Lattice gas on the spinel cation lattice, with a hard core, V₂, ε_A and ε_B

The infinite spinel cation lattice has sites (1,1,−3), (3,−1,−1) of type A and (0,0,0), (2,2,0), (2,0,2), (0,2,2) of type B, repeated with periods (4,4,0), (4,0,4) and (0,4,4), with metric R² = x² + y² + z². Each site has an occupation n = 0 or 1, and H = Σ V nᵢnⱼ, counting each pair once, with couplings labelled by symmetry class. No two particles may form a pair of class 1. A particle also costs ε_A on type A and ε_B on type B.

class | R² | example | pairs per site
1 | 8 | (0,0,0) to (2,2,0), B–B | 2
2 | 11 | (−3,1,1) to (0,0,0), A–B | 4

Bound the least energy per site E₀ at each density θ from 0 to close packing, for (V₂, ε_A, ε_B) = (6, 1, 0) and (−2, 0, 1).

With spatial averages θ = ⟨n⟩ and P = ⟨nᵢnⱼ⟩, the energy per site is E = 4V₂P₂ + (1/3)ε_A θ_A + (2/3)ε_B θ_B. An inequality that holds in every state of a small cluster can be averaged over all the cluster's symmetry images. That makes it a linear constraint on these moments in any configuration, periodic or not. Below, a, b, c, … are the values on a cluster's sites, in order, and brackets give the classes of their pairs. Coexisting domains of two structures attain the chord between their points (θ, E). Kanamori's method proves a chord to be E₀ by writing E minus the chord as a sum of nonnegative terms. Overall θ = (θ_A + 2θ_B)/3.

For (6, 1, 0), E = (1/3)θ_A + 24P₂. A search of periodic cells suggests these structures, with moments (θ_A, θ_B, P₂):
I: the empty lattice; (0, 0, 0); θ = 0, E = 0
II: particles only where x + y − z ≡ 4 mod 8 (6-site cell, space group R-3m); (0, 1/4, 0); θ = 1/6, E = 0
III: particles only at (1,1,−3), (6,0,−2), (−2,−2,0), (4,4,0), (−2,6,0), (4,−2,2), (0,2,2), (−5,3,3), (−2,0,6), with periods (8,−4,4), (4,8,−4), (−4,4,8) (42-site cell, space group R-3); (1/7, 1/4, 0); θ = 3/14, E = 1/21
IV: particles on type A and vacancies on type B; (1, 0, 0); θ = 1/3, E = 1/3
V: particles only where x − y − z ≡ 3, 4, 5 mod 8 (6-site cell, space group R-3m); (1, 1/4, 1/4); θ = 1/2, E = 19/3

Chord I–II is exact, as E = (1/3)θ_A + 24P₂ ≥ 0.
On the regular tetrahedron a (0,0,0), b (2,2,0), c (2,0,2), d (0,2,2) [types BBBB; all pairs excluded], only one particle fits, so L₁ = 1 − 4θ_B ≥ 0.
Chord II–III is exact, as E − (θ − 1/6) = (1/6)L₁ + 24P₂ ≥ 0.
On the 17-site cluster a (2,−2,−4), b (4,0,−4), c (1,1,−3), d (2,−4,−2), e (0,−2,−2), f (6,0,−2), g (4,2,−2), k (3,−1,−1), l (4,−4,0), m (6,−2,0), o (0,0,0), p (2,2,0), r (1,−3,1), s (5,1,1), t (4,−2,2), u (2,0,2), v (0,2,2) [types BBABBBBABBBBAABBB], add these lines, whose means follow the arrows:
  −(c + r + s) − 6k → −9θ_A
  −2(a + b + d + e + f + g + l + m + t) − 3(o + p + u + v) → −30θ_B
  2(ac + ak + bc + bk + ce + cg + dk + dr + ek + er + fk + fs + gk + gs + kl + km + ko + kp + kt + ku + lr + ms + rt + st) + co + cp + or + ps + ru + su → 54P₂
  cv + rv + sv − (cu + os + pr) → 0, in a further class 5, with R² = 27
Over 3,440 allowed states the least sum is −9, so L₂ = 3 − 3θ_A − 10θ_B + 18P₂ ≥ 0.
Chord III–IV is not proved: E − ((12/5)θ − 43/90) = (1/90)L₁ + (7/45)L₂ + (106/5)P₂ ≥ 0 falls 1/90 short, at moments (1/6, 1/4, 0) for which no structure was found.
On the tetrahedron a (3,−1,−1), b (0,0,0), c (2,2,0), d (2,0,2) [types ABBB; bc, bd, cd excluded; ab, ac, ad in class 2], the integer N = a+b+c+d has ⟨N⟩ = θ_A + 3θ_B and ⟨N²⟩ = θ_A + 3θ_B + 6P₂, so (N−1)(N−2) ≥ 0 gives L₃ = 1 − θ_A − 3θ_B + 3P₂ ≥ 0.
Chord IV–V is exact, as E − (36θ − 35/3) = 8L₃ + (11/3)(1 − θ_A) ≥ 0.
Also 1/2 − θ = (1/6)L₁ + (1/3)(1 − θ_A), so V is close-packed.

So at chemical potential μ the ground state has θ = 1/6 for 0 < μ < 1. This leaves out the structures next to an unproved chord. A linear program at fixed θ also bounds E₀, starting from the range that the one-site moments leave each term alone (Fréchet's inequalities). The table gives its bound at the θ of II, III, IV and V as larger clusters are admitted, and the worst gap there, relative to |E| = 19/3 of V.

θ | 1/6 | 3/14 | 1/3 | 1/2 | gap
each term alone (Fréchet) | 0 | 0 | 0 | 0 | 100%
plus L on ≤ 4 sites | 0 | 1/21 | 1/3 | 19/3 | 0
plus L on ≤ 17 sites | 0 | 1/21 | 1/3 | 19/3 | 0

For (−2, 0, 1), E = (2/3)θ_B − 8P₂. The candidates are:
I: θ = 0, E = 0
VI: particles only where 5x + 3y + z ≡ 0, 5, 11, 13, 19 mod 24 (18-site cell, space group C2/m); (2/3, 1/4, 2/9); θ = 7/18, E = −29/18
VII: particles only at (2,0,−6), (3,3,−5), (1,1,−3), (0,6,−2), (3,−1,−1), (−1,3,−1), (6,−2,0), (0,0,0), (−6,2,0), (1,−3,1), (−3,1,1), (5,1,1), (1,5,1), (0,−6,2), (3,−5,3), (−1,−1,3), (−5,3,3), (1,1,5), (−2,0,6), with periods (8,−4,4), (4,8,−4), (−4,4,8) (42-site cell, space group R-3); (6/7, 1/4, 1/4); θ = 19/42, E = −11/6
V: θ = 1/2, E = −11/6

On the sites of L₃, N = b+c+d−a has ⟨N⟩ = −θ_A + 3θ_B and ⟨N²⟩ = θ_A + 3θ_B − 6P₂, so N(N−1) ≥ 0 gives L₄ = θ_A − 3P₂ ≥ 0.
On the sites of L₂, add:
  6k + c + r + s → 9θ_A
  4(e + g + t) + 2(a + b + d + f + l + m) → 24θ_B
  −(co + cp + or + ps + ru + su) − 2(ac + ak + bc + bk + ce + cg + dk + dr + ek + er + fk + fs + gk + gs + kl + km + ko + kp + kt + ku + lr + ms + rt + st) → −54P₂
  cu + os + pr − (cv + rv + sv) → 0, in class 5
Over 3,440 allowed states the least sum is 0, so L₅ = 3θ_A + 8θ_B − 18P₂ ≥ 0.
Chord I–VI is exact, as E + (29/7)θ = (2/21)L₄ + (3/7)L₅ ≥ 0.
On (0,0,0), (−3,1,1) [types BA; in class 2], L₆ = ⟨a(1−b)⟩ = θ_B − P₂ ≥ 0.
On a cluster of 21 sites, optimized weights (not listed), checked on all 55,040 allowed states, give L₇ = 19θ_A + 62θ_B − 126P₂ ≥ 0.
Chord VI–VII is not proved: E − (−(7/2)θ − 61/228) = (61/228)L₁ + (5/19)L₆ + (7/114)L₇ ≥ 0 falls 1/57 short, at moments (16/19, 1/4, 1/4) for which no structure was found.
Chord VII–V is exact, as E + 11/6 = (11/6)L₁ + 8L₆ ≥ 0.
At θ = 19/42 the linear program's bound, with Fréchet's inequalities always kept, drops from −11/6 to −551/294 without L₁. No other single L matters there.

The searches whose results were kept took 1 s.